Delsarte–Yudin and Cohn–Woo three-point bounds for 70 particles on the sphere S⁷ with the inverse-cube repulsion 1/r³

N = 70 classical particles lie on the unit sphere in ℝ⁸, and r is the chord between two. The energy E sums 1/r³ over all 2415 pairs, and E₀ is its minimum.

Bounds are rounded outwards (lower ones down, upper ones up). The percentages that pairs and triples leave or close come from the printed bounds.

With t = x·y = 1 − r²/2, a pair has f(t) = 1/(2 − 2t)^(3/2). The zonal polynomials of S⁷ are P₁ = t, P₂ = (8t² − 1)/7, P₃ = (10t³ − 3t)/7, P₄ = (40t⁴ − 20t² + 1)/21, P₅ = (56t⁵ − 40t³ + 5t)/21, … By the addition theorem, each structure factor S_k = 1 + (1/35) Σ_pairs P_k(t) is a sum of squares. For h = Σ c_k P_k,
E = 2450 c₀ − 35 h(1) + Σ_pairs (f − h) + 35 Σ_(k≥1) c_k S_k,
so E₀ ≥ 2450 c₀ − 35 h(1) if h ≤ f and c₁, c₂, … ≥ 0.

Where should h touch f? The uniform moments are ⟨t^j⟩ = 0, 1/8, 0, 3/80, 0, … If S₁ to S_m vanished, a particle's 69 partners would have Σ t^j = 70⟨t^j⟩ − 1 = −1, 31/4, −1, 13/8, −1, … up to j = m. Rule m, the Gauss or Radau quadrature for these sums, puts w partners at each root t of a polynomial. As f's derivatives are nonnegative, its Hermite interpolant there is an h ≤ f. Each has c_k ≥ 0, and proves E₀ ≥ 35 Σ w f. The last column is the rule's own 1 + Σ w P_(m+1)(t), which no real configuration can make negative. All entries are calculated from the unrounded t and w.
m | polynomial | t (w) | f(t) | lower bound | S_(m+1)
1 | 69t + 1 | −0.014 (69) | 0.3460 | 835 | −8.8
2 | (t + 1)(272t − 27) | −1 (7.14), 0.099 (61.86) | 0.1250, 0.4136 | 926 | −8.7
3 | 244t² + 28t − 27 | −0.395 (30.12), 0.280 (38.88) | 0.2146, 0.5789 | 1014.0 | −1.2
4 | (t + 1)(270t² + 2t − 27) | −1 (0.94), −0.320 (33.72), 0.313 (34.34) | 0.1250, 0.2331, 0.6203 | 1024.73 | 0.12
At m = 5, 130t³ + 140t² − 11t − 14 has a root outside (−1, 1). Rule 4 has S₆ = 3.6, S₇ = 0.0088, S₈ = 1.1, S₉ = 0.080, S₁₀ = 2.3, and nothing negative up to k = 18, so by duality those degrees add nothing.

For an explicit h of degree 4, round the nodes to −1, −0.3, −0.3, 0.3, 0.3 (doubled where h is tangent). Calculated unrounded and shown to 5 decimals, f's divided differences are
order 0: 0.125, 0.23853, 0.23853, 0.60368, 0.60368
order 1: 0.16218, 0.27523, 0.60859, 1.2936
order 2: 0.16149, 0.55561, 1.14169
order 3: 0.30317, 0.97681
order 4: 0.51818
h = 0.125 + 0.16218(t + 1) + 0.16149(t + 1)(t + 0.3) + 0.30317(t + 1)(t + 0.3)² + 0.51818(t + 1)(t + 0.3)²(t − 0.3)
= 0.34892 + 0.52068t + 0.75538t² + 0.97681t³ + 0.51818t⁴
= 0.46278 + 0.81372 P₁ + 0.88766 P₂ + 0.68377 P₃ + 0.27205 P₄.
Here f − h = (t + 1)(t + 0.3)²(t − 0.3)² f⁽⁵⁾(ξ)/120 ≥ 0, h(1) = 3.12 and E₀ ≥ 1024.6.

Could real particles follow rule 4? Call its shells A, B, C. The polynomials ℓ_a = Σ ℓ_ak P_k that are 1 on shell a and 0 on the others are 0.028 + 0.0083 P₁ + 0.9803 P₂, 0.436 − 1.5983 P₁ − 2.0343 P₂, 0.536 + 1.59 P₁ + 1.054 P₂. Sums of their products would be uniform averages, so a pair in shell c, at t, would carry 70 Σ ℓ_ak ℓ_bk P_k(t)/n_k − ℓ_a(1)δ_bc − ℓ_b(1)δ_ac triangles with the other sides a and b, where n_k = 1, 8, 35 counts harmonics. The table uses the unrounded t and ℓ, and takes each triangle on one of its sides.
ab on c | Gram determinant | count
AA on A | −4 | −0.057
AB on A | −1.742 | 0.179
AC on A | −0.473 | −0.178
BB on A | −0.409 | −0.766
BC on A | −5×10⁻⁵ | 34.305
CC on A | −0.391 | 0.211
BB on B | 0.627 | 12.336
BC on B | 0.762 | 20.404
CC on B | 0.64 | 12.974
CC on C | 0.768 | 20.593
The count is negative for AA on A, AC on A and BB on A. The count is positive, although a negative determinant forbids the triangle, for AB on A, BC on A and CC on A.

For three distinct particles x, y, z let u = x·y, v = x·z, p = y·z − uv and q = (1 − u²)(1 − v²). The zonal polynomials of the azimuths about x become Q₀ = 1, Q₁ = p, Q₂ = (7p² − q)/6, Q₃ = (3p³ − pq)/2, Q₄ = (33p⁴ − 18p²q + q²)/16, Q₅ = (143p⁵ − 110p³q + 15pq²)/48, … Averaged over triples, M_k[i, j] = 68⟨u^i v^j Q_k⟩ + ⟨u^(i+j) (1 − u²)^k⟩ is positive semidefinite, by the same addition theorem, and the Gram determinant requires q ≥ p². A semidefinite program adds this up to total degree D, and interval arithmetic verifies its bound.
D | moments | nearest shells t (w) with w > 0.06, uncertified | lower bound | seconds
8 | 40 | −1 (0.9), −0.32 (33.7), 0.31 (34.3) | 1024.83 | 0.6
10 | 66 | −1 (0.9), −0.89 (0.1), −0.32 (29.4), −0.27 (4.3), 0.31 (34.2) | 1024.98 | 1.2
12 | 101 | −1 (0.9), −0.56 (0.5), −0.31 (33.3), 0.12 (0.2), 0.31 (34) | 1025.06 | 4.1
14 | 146 | …, −0.59 (0.3), −0.32 (33.2), −0.16 (0.3), 0.13 (0.4), 0.31 (33.9) | 1025.12 | 10
16 | 203 | …, −0.45 (0.3), −0.31 (33.2), 0.12 (0.1), 0.23 (0.8), 0.32 (33.4) | 1025.13 | 21

The best of 1000 numerical descents has, numerically, 6 kinds of site (18 + 18 + 15 + 15 + 3 + 1), with t from −0.999 to 0.384. Its verified energy gives 1025.13 ≤ E₀ ≤ 1027.33. Random positions average 1249.5, so the correlation energy (the amount that the upper bound saves) is 222.2. Pairs alone leave 1.2% of the correlation energy. Triples close 3.8% of that at D = 8, 9.6% at D = 10, 12.7% at D = 12, 15.0% at D = 14 and 15.4% at D = 16, leaving 0.99%.

At D = 10 the gain over pairs (uncertified) falls to 84% without M₀, 20% without M₁, 47% without M₂ and 33% without M₃. It stays above 95% without any one of q ≥ p², M₄ and M₅. At D = 16, S₁ to S₆ are 0, 0.00017, 0, 0.019, 0.13, 3.5 in the relaxed optimum (where 0 means under 10⁻⁴) and 1.7×10⁻⁵, 0.0033, 0.011, 0.10, 0.11, 3.4 in the trial. On the trial, the certificate's slack comes from penalized triangles (37%), M₃ (28%), M₂ (22%) and smaller terms (13%). No pair's slack can exceed the gap, so interval bounds on it show that a ground state has every r ≥ 0.43.